A Schur complement for the Bose–Hubbard model on an open chain of three sites

The bonds ⟨ij⟩ are 1–2, 2–3. N bosons have H = −Σ t(bᵢ†bⱼ + bⱼ†bᵢ) + Σ U nᵢ(nᵢ − 1)/2. Enclose the lowest eigenvalue E₀ for
  (a) N = 3; t = 1; U = 12
  (b) N = 3; t = 1; U = 8 on site 2 and 1 elsewhere
  (c) N = 3; t = 1; U = 4

Bounds, including intermediate ones, are rounded outwards (lower ones down, upper ones up). Percentages come from the rounded numbers as printed.

(a) Use the symmetric wavefunction ψ of the N positions, labelled by the sites' occupations. A hop from a site with n bosons then carries a factor n. No off-diagonal element is positive, so by Perron–Frobenius some ground state is nonnegative and has every symmetry. Up to the site permutation (1 3), the amplitudes (with their weights) are ψ₁ on 300 (2), ψ₂ on 210 (6), ψ₃ on 201 (6), ψ₄ on 120 (6), ψ₅ on 111 (6), ψ₆ on 030 (1). The weight w counts the configurations that share an amplitude, times N!/Π nᵢ!. H is symmetric for the squared norm Σ wψ², and ⟨H⟩ = Σ wψ(Hψ)/Σ wψ². On the amplitudes, H acts as
  (Hψ)₁ = 36ψ₁ − 3ψ₂
  (Hψ)₂ = −ψ₁ + 12ψ₂ − ψ₃ − 2ψ₄
  (Hψ)₃ = −ψ₂ + 12ψ₃ − 2ψ₅
  (Hψ)₄ = −2ψ₂ + 12ψ₄ − 2ψ₅ − ψ₆
  (Hψ)₅ = −2ψ₃ − 2ψ₄
  (Hψ)₆ = −6ψ₄ + 36ψ₆

Single out ψ₅, which has the lowest diagonal entry. Call its index a, and write Hₐₖ for the coefficient of ψₖ in (Hψ)ₐ. The block Q of the other amplitudes has no positive off-diagonal element. So for any positive vector u, it exceeds the diagonal matrix of the ratios dₖ = (Qu)ₖ/uₖ by a sum of squares. Eliminating those amplitudes then proves H ≥ E, if E is below every dₖ and Σₖ HₐₖHₖₐ/(dₖ − E) ≤ Hₐₐ − E. With u = (1, …, 1) the ratios are 33, 8, 11, 9, 30, and E = −0.76 passes:
  4/(11 + 0.76) + 4/(9 + 0.76) ≤ 0.7500 ≤ 0.76.

With u = (1, 1, 2, 2, 1) the ratios are 33, 5, 23/2, 21/2, 24, and E = −0.69 passes:
  4/(23/2 + 0.69) + 4/(21/2 + 0.69) ≤ 0.6856 ≤ 0.69.

For an upper bound, ψ = (0, 1, 4, 4, 24, 1) has Hψ = (−3, 0, −1, −3, −16, 12) and ⟨H⟩ = (−24 − 72 − 2304 + 12)/(6 + 96 + 96 + 3456 + 1) = −2388/3655 ≤ −0.6533. Second-order perturbation theory, Hₐₐ − Σₖ HₐₖHₖₐ/(Hₖₖ − Hₐₐ), gives −1/3 − 1/3 ≈ −0.667, within the bounds.

Hence −0.69 ≤ E₀ ≤ −0.6533, a gap of 5.6% of the trial energy's depth below the best unsymmetrized configuration (at 0). Numerically (uncertified) E₀ ≈ −0.6551, so the lower bound has 95% of the slack.

(b) Now
  (Hψ)₁ = 3ψ₁ − 3ψ₂
  (Hψ)₂ = −ψ₁ + ψ₂ − ψ₃ − 2ψ₄
  (Hψ)₃ = −ψ₂ + ψ₃ − 2ψ₅
  (Hψ)₄ = −2ψ₂ + 8ψ₄ − 2ψ₅ − ψ₆
  (Hψ)₅ = −2ψ₃ − 2ψ₄
  (Hψ)₆ = −6ψ₄ + 24ψ₆

Single out ψ₅. With u = (3, 5, 7, 3, 1) the ratios are −2, −11/5, 2/7, 13/3, 6, and E = −2.22 passes:
  4/(2/7 + 2.22) + 4/(13/3 + 2.22) ≤ 2.2068 ≤ 2.22.

For an upper bound, ψ = (4, 7, 10, 4, 13, 1) has Hψ = (−9, −15, −23, −9, −28, 0) and ⟨H⟩ = (−72 − 630 − 1380 − 216 − 2184)/(32 + 294 + 600 + 96 + 1014 + 1) = −1494/679 ≤ −2.2002. Second-order perturbation theory gives −4 − 1/2 = −4.5, provably too low.

Hence −2.22 ≤ E₀ ≤ −2.2002, a gap of 0.90% of the trial energy's depth below the best unsymmetrized configuration (at 0). Numerically E₀ ≈ −2.2013, so the lower bound has 94% of the slack.

(c) Now
  (Hψ)₁ = 12ψ₁ − 3ψ₂
  (Hψ)₂ = −ψ₁ + 4ψ₂ − ψ₃ − 2ψ₄
  (Hψ)₃ = −ψ₂ + 4ψ₃ − 2ψ₅
  (Hψ)₄ = −2ψ₂ + 4ψ₄ − 2ψ₅ − ψ₆
  (Hψ)₅ = −2ψ₃ − 2ψ₄
  (Hψ)₆ = −6ψ₄ + 12ψ₆

Single out ψ₅. With u = (1, …, 1) the ratios are 9, 0, 3, 1, 6, and E = −2.09 passes:
  4/(3 + 2.09) + 4/(1 + 2.09) ≤ 2.0804 ≤ 2.09.

With u = (1, 3, 4, 5, 3) the ratios are 3, −1, 13/4, 11/5, 2, and E = −1.8 passes:
  4/(13/4 + 1.8) + 4/(11/5 + 1.8) ≤ 1.7921 ≤ 1.8.

For an upper bound, ψ = (1, 4, 6, 7, 15, 3) has Hψ = (0, −5, −10, −13, −26, −6) and ⟨H⟩ = (−120 − 360 − 546 − 2340 − 18)/(2 + 96 + 216 + 294 + 1350 + 9) = −3384/1967 ≤ −1.7203. Second-order perturbation theory gives −1 − 1 = −2, provably too low.

Hence −1.8 ≤ E₀ ≤ −1.7203, a gap of 4.6% of the trial energy's depth below the best unsymmetrized configuration (at 0). Numerically E₀ ≈ −1.7232, so the lower bound has 96% of the slack.